Exactly solvable pieces for the spin-1/2 Heisenberg model on a bond-depleted triangular lattice, J = (1, 1, 1, 2/3)

Spins 1/2 sit on an infinite triangular lattice with 1/12 of its bonds removed. Its 2D cell has four sites (A1, A2, B, C), and A1(1,0) is A1 shifted by (1,0) cells. Each cell's eleven bonds form four symmetry classes:
class 1, J₁ = 1: A1–A1(1,0), A2–A2(1,0) (making chains)
class 2, J₂ = 1: B–B(1,0) (making chains)
class 3, J₃ = 1: A1–C, A1–C(1,0), A2–C, A2–C(−1,0) (making one-dimensional strands)
class 4, J₄ = 2/3: A1–B, A1–B(1,0), A2–B(0,−1), A2–B(−1,−1) (making one-dimensional strands)
H = Σ J Sᵢ·Sⱼ counts each bond once, with ħ = 1. Bound the ground-state energy per site, e.

Decimal bounds are rounded outwards (lower ones down, upper ones up). Gaps and percentages come from the printed numbers.

Let cₖ be the mean of ⟨S·S⟩ over class k. The classes have 1/2, 1/4, 1 and 1 bonds per site, so e = (1/2)c₁ + (1/4)c₂ + c₃ + (2/3)c₄. An operator inequality on a small piece, averaged over its symmetry copies, constrains c₁, c₂, c₃ and c₄ in any state. Minimizing e under such constraints gives a lower bound. A piece's sites are numbered as listed, and a sum of spins shares its letter with its quantum number.

Single bonds allow −3/4 ≤ c₁, c₂, c₃, c₄ ≤ 1/4, so e ≥ −29/16, with the optimum c = (−3/4, −3/4, −3/4, −3/4).

Stars.
(a) On the four-arm star {C, A1, A2, A1(−1,0), A2(1,0)}, K = S₂+S₃+S₄+S₅ and T = S₁+K give S₁·K = (1/2)T(T+1) − (1/2)K(K+1) − 3/8, with minimum −3/2 at (K, T) = (2, 3/2) (next −1 at (1, 1/2), then 0 at (0, 1/2)). Its four bonds of class 3 give 4c₃ ≥ −3/2, which the last optimum's −3 violates.
(b) The four-arm star {A1, C, A1(1,0), A1(−1,0), C(1,0)} has the levels of (a). Its bonds 1–3, 1–4 (class 1) and 1–2, 1–5 (class 3) give 2c₁ + 2c₃ ≥ −3/2, which the last optimum's −3 violates.
(c) The four-arm star {B, A1, A1(−1,0), B(1,0), B(−1,0)} has the levels of (a). Its bonds 1–4, 1–5 (class 2) and 1–2, 1–3 (class 4) give 2c₂ + 2c₄ ≥ −3/2, which the last optimum's −3 violates.
(d) On the six-arm star {A1, B, C, A1(1,0), A1(−1,0), B(1,0), C(1,0)}, K = S₂+…+S₇ and T = S₁+K give S₁·K = (1/2)T(T+1) − (1/2)K(K+1) − 3/8, with minimum −2 at (K, T) = (3, 5/2) (next −3/2 at (2, 3/2), then −1 at (1, 1/2)). Its bonds 1–4, 1–5 (class 1), 1–3, 1–7 (class 3) and 1–2, 1–6 (class 4) give 2c₁ + 2c₃ + 2c₄ ≥ −2, which the last optimum's −9/2 violates.
By (a), (b), (c) and (d), e = (1/8)(4c₃) + (1/24)(2c₁ + 2c₃) + (1/8)(2c₂ + 2c₄) + (5/24)(2c₁ + 2c₃ + 2c₄) ≥ −3/16 − 1/16 − 3/16 − 5/12 = −41/48, now at c = (−3/8, −1/2, −3/8, −1/4).

Simplices.
(e) On the triangle {A1, B, B(1,0)}, T = S₁+S₂+S₃ gives S₁·S₂ + S₁·S₃ + S₂·S₃ = (1/2)T(T+1) − 9/8, with minimum −3/4 at T = 1/2 (next 3/4 at 3/2). Its bonds 2–3 (class 2) and 1–2, 1–3 (class 4) give c₂ + 2c₄ ≥ −3/4, which the last optimum's −1 violates.
(f) The triangle {A1, C, A1(−1,0)} has the levels of (e). Its bonds 1–3 (class 1) and 1–2, 2–3 (class 3) give c₁ + 2c₃ ≥ −3/4, which the last optimum's −9/8 violates.
The new optimum also rests on a piece of an earlier kind.
(g) The four-arm star {B, A1, A1(−1,0), A2(0,1), A2(1,1)} has the levels of (a). Its four bonds of class 4 give 4c₄ ≥ −3/2, which the last optimum's −1 satisfies.
By (g), (e) and (f), e = (1/24)(4c₄) + (1/4)(c₂ + 2c₄) + (1/2)(c₁ + 2c₃) ≥ −1/16 − 3/16 − 3/8 = −5/8, now at c = (0, 0, −3/8, −3/8).

Complete multipartite pieces gain nothing, as c = (0, 0, −3/8, −3/8) still satisfies all 4 inequalities kept for these pieces, which aren't listed here.

Pieces with weighted inner bonds.
(h) On the bow tie {B, A1, B(1,0), A1(−1,0), B(−1,0)}, K = S₂+S₃, L = S₄+S₅, M = K+L and T = S₁+M give 2S₁·M + S₄·S₅ + S₂·S₃ = T(T+1) − M(M+1) + (1/2)L(L+1) + (1/2)K(K+1) − 9/4, with minimum −5/2 at (K, L, M, T) = (0, 1, 1, 1/2) and (1, 1, 2, 3/2) (next −3/2 at (0, 0, 0, 1/2) and (1, 1, 1, 1/2)), up to swapping like groups of sites. Its bonds 1–3, 1–5 (class 2) and 1–2, 1–4, 2–3, 4–5 (class 4), counted with their weights, give 4c₂ + 6c₄ ≥ −5/2, which the last optimum's −9/4 satisfies.
(i) The bow tie {C, A1, A1(−1,0), A2, A2(1,0)} has the levels of (h). Its bonds 2–3, 4–5 (class 1) and 1–2, 1–3, 1–4, 1–5 (class 3), counted with their weights, give 2c₁ + 8c₃ ≥ −5/2, which the last optimum's −3 violates.
(j) On the three-triangle windmill {A1, B, B(1,0), C, A1(−1,0), A1(1,0), C(1,0)}, K = S₂+S₃, L = S₄+S₅, M = S₆+S₇, N = K+L+M and T = S₁+N give 2S₁·N + S₆·S₇ + S₄·S₅ + S₂·S₃ = T(T+1) − N(N+1) + (1/2)M(M+1) + (1/2)L(L+1) + (1/2)K(K+1) − 3, with minimum −13/4 at (K, L, M, N, T) = (0, 0, 1, 1, 1/2), (0, 1, 1, 2, 3/2) and (1, 1, 1, 3, 5/2) (next −9/4), up to swapping like groups of sites. Its bonds 1–5, 1–6 (class 1), 2–3 (class 2), 1–4, 1–7, 4–5, 6–7 (class 3) and 1–2, 1–3 (class 4), counted with their weights, give 4c₁ + c₂ + 6c₃ + 4c₄ ≥ −13/4, which the last optimum's −15/4 violates.
(k) The three-triangle windmill {B, A1, B(1,0), A1(−1,0), B(−1,0), A2(0,1), A2(1,1)} has the levels of (j). Its bonds 6–7 (class 1), 1–3, 1–5 (class 2) and 1–2, 1–4, 1–6, 1–7, 2–3, 4–5 (class 4), counted with their weights, give c₁ + 4c₂ + 10c₄ ≥ −13/4, which the last optimum's −15/4 violates.
By (h), (i), (j) and (k), e = (1/40)(4c₂ + 6c₄) + (13/240)(2c₁ + 8c₃) + (17/180)(4c₁ + c₂ + 6c₃ + 4c₄) + (1/72)(c₁ + 4c₂ + 10c₄) ≥ −1/16 − 13/96 − 221/720 − 13/288 = −11/20, now at c = (−3/20, −2/5, −11/40, −3/20).

Trial states give upper bounds.
Point the spins in a plane, with A1 at 0°, A2 at 110°, B at 235°, C at 235°, and turn them by 250° and 0° per cell along the two axes. Then c₁ = (1/4)cos 110°, c₂ = (1/4)cos 110°, c₃ = (1/4)cos 125° and c₄ = (1/4)cos 125°, so e ≤ −0.3031.
Put B and C down and A1 and A2 up in every cell. Then 0 of 2, 0 of 1, 4 of 4 and 4 of 4 bonds are antiparallel, so c = (1/4, 1/4, −1/4, −1/4) and e ≤ −11/48 < −0.2291.
On each antiparallel bond, with i up and j down, now apply exp(−2iθ SˣᵢSʸⱼ), and write s = sin θ, u = cos θ. These gates commute, and a partner of spin S shortens a site's mean spin by u^(2S). Summing 2S over a site's partners gives m = 4. With g = uᵐ⁻¹, a gated bond's ⟨S·S⟩ is multiplied by gᵢgⱼ + s(gᵢ + gⱼ), and any other's by u^(2S) for each partner that its ends don't share:
  c₁ = (1/4)u⁴
  c₂ = (1/4)u⁴
  c₃ = −(1/4)u⁶ − (1/2)su³
  c₄ = −(1/4)u⁶ − (1/2)su³
At s = 0.33, c ≈ (0.1985, 0.1985, −0.3157, −0.3157) and e ≤ −0.3772.
Or isolate the square {A1, A2(1,0), C, C(1,0)} and the braced square {A1(1,0), A2(2,1), B(1,0), B(2,0)}, repeated by (2,0) and (0,1). Rotation-averaged ground states make all other bonds vanish. On {A1, A2(1,0), C, C(1,0)}, K = S₁+S₂, L = S₃+S₄ and T = K+L give K·L = (1/2)T(T+1) − (1/2)L(L+1) − (1/2)K(K+1), with minimum −2 at (K, L, T) = (1, 1, 0). On {A1(1,0), A2(2,1), B(1,0), B(2,0)}, K = S₁+S₂, L = S₃+S₄ and T = K+L give (2/3)K·L + S₃·S₄ = (1/3)T(T+1) + (1/6)L(L+1) − (1/3)K(K+1) − 3/4, with minimum −13/12 at (K, L, T) = (1, 1, 0). So e ≤ (−2 − 13/12)/8 = −37/96 < −0.3854.

Each row keeps the pieces above it, except in the last column. Gaps run from the exact fractions above to the −37/96 of the product of pieces, relative to its magnitude.
pieces added | inequalities kept for these pieces (the strongest for each left side) | e ≥ | gap | e ≥ from these and single bonds
single bonds | 8 | −1.8125 | 370% | −1.8125
stars | 21 | −0.8542 | 122% | −0.8542
simplices | 3 | −0.6250 | 62% | −0.6459
complete multipartite pieces | 4 | −0.6250 | 62% | −1.2709
pieces with weighted inner bonds | 98 | −0.5500 | 43% | −0.5500
The last column also rests on:
  c₁ + c₂ + 2c₄ ≥ −2, from equal weights on the square {A1, B, A1(−1,0), B(1,0)} (opposite corners first)
  2c₃ + 2c₄ ≥ −2, from equal weights on the square {A1, A1(1,0), B(1,0), C(1,0)} (opposite corners first)
  4c₃ ≥ −2, from equal weights on the square {A1, A2(1,0), C, C(1,0)} (opposite corners first)
  for simplices, e = (1/12)(−c₂) + (1/3)(c₂ + 2c₄) + (1/2)(c₁ + 2c₃) ≥ −1/48 − 1/4 − 3/8 = −31/48
  for complete multipartite pieces, e = (1/4)c₁ + (1/4)(c₁ + c₂ + 2c₄) + (1/12)(2c₃ + 2c₄) + (5/24)(4c₃) ≥ −3/16 − 1/2 − 1/6 − 5/12 = −61/48
Of the inequalities kept in all rows together, 112 aren't printed above, as no bound in the table needs them.

So −0.5500 ≤ e ≤ −0.3854. The product of pieces, with c = (0, 1/8, −1/4, −1/4), leaves slack 3/2 in (h), 1/2 in (i), 7/8 in (j) and 5/4 in (k). Multiplied by 1/40, 13/240, 17/180 and 1/72, that is 23%, 16%, 50% and 11% of the gap of 79/480. With e ≤ −37/96, single bonds and the lettered inequalities force −0.375 ≤ c₃ ≤ 0.161; c₄ ≥ −0.375.

Varying J₄ alone also uses:
  2c₂ ≥ −1, from equal weights on the two-arm star {B, B(1,0), B(−1,0)}
  c₂ + 4c₃ + 4c₄ ≥ −11/4, from weights 2 (1–2, 1–3, 1–4, 1–5) and 1 (4–5) on the 5-site piece {A1, C, C(1,0), B, B(1,0)}
  2c₁ + 8c₄ ≥ −5/2, from weights 2 (1–2, 1–3, 1–4, 1–5) and 1 (2–3, 4–5) on the bow tie {B, A1, A1(−1,0), A2(0,1), A2(1,1)}
  6c₂ + 16c₄ ≥ −5, from weights 3 (1–2, 1–3, 1–4, 1–5, 1–6, 1–7) and 1 (2–3, 2–4, 5–6, 5–7) on the 7-site piece {B, B(1,0), A1, A2(1,1), B(−1,0), A1(−1,0), A2(0,1)}
The bound is then a broken line:
J₄ | optimal c | e ≥
0 to 2/5 | (−1/4, −1/2, −1/4, −1/16) | −1/2 − (1/16)J₄
2/5 to 5/8 | (−13/60, −1/2, −31/120, −1/12) | −59/120 − (1/12)J₄
5/8 to 3/4 | (−3/20, −2/5, −11/40, −3/20) | −9/20 − (3/20)J₄
3/4 to 4/5 | (−1/12, −1/6, −7/24, −1/4) | −3/8 − (1/4)J₄
4/5 to 5/3 | (−3/52, −1/26, −31/104, −31/104) | −35/104 − (31/104)J₄
5/3 to 2 | (3/16, 1/8, −23/64, −23/64) | −15/64 − (23/64)J₄